Contact wells on a network of wires

A network has the vertices A, B, C, D, wires of lengths AB = 1, AC = 2, BD = 1 and AD = 2, and two infinite leads at A, one infinite lead at B and one infinite lead at D. A continuous ψ on it has the energy ∫ψ′² − Σgᵢψ(i)², with g = (3/2, 3, 2, 1) at the vertices. Enclose the lowest energy E₀.

Bounds are rounded outwards (lower ones down, upper ones up). Gaps and percentages come from the rounded numbers as printed.

At fixed values v on the wells, the least ∫(ψ′² + κ²ψ²) is κv·Mv. A stretch of length L adds coth κL to M's diagonal at both ends and −1/sinh κL between them, and a half-line adds 1. So E₀ ≥ −κ² exactly when κM − diag g ≥ 0, and as no off-diagonal entry is positive it is enough that κ(Mv)ᵢ ≥ gᵢvᵢ for one positive v. Rational e^κ makes M rational.

κ = ln 8 gives (coth, 1/sinh) = (65/63, 16/63) for L = 1 and (4097/4095, 128/4095) for L = 2. With v = (1, 1, 1, 1),
  (2759/585) ln 8 ≥ 3/2, as (Mv)₁ = 20609/4095 − 16/63 − 128/4095 − 128/4095 = 2759/585
  (23/9) ln 8 ≥ 3, as (Mv)₂ = −16/63 + 193/63 − 16/63 = 23/9
  (63/65) ln 8 ≥ 2, as (Mv)₃ = −128/4095 + 4097/4095 = 63/65
  (1607/585) ln 8 ≥ 1, as (Mv)₄ = −128/4095 − 16/63 + 4139/1365 = 1607/585
so E₀ ≥ −ln²8 > −4.33.

κ = ln 7 gives (coth, 1/sinh) = (25/24, 7/24) for L = 1 and (1201/1200, 49/1200) for L = 2. Then v = (0, 0, 1, 0) has Mv = (−49/1200, 0, 1201/1200, 0), and κv·Mv = (1201/1200) ln 7 < 2 = Σgv². So E₀ ≤ −ln²7 < −3.78.

So −4.33 ≤ E₀ ≤ −3.78, a gap of 14% of |E₀|. Numerically (uncertified) E₀ ≈ −3.997. On the same scale the lower bound misses it by 8.3%, and the upper by 5.4%.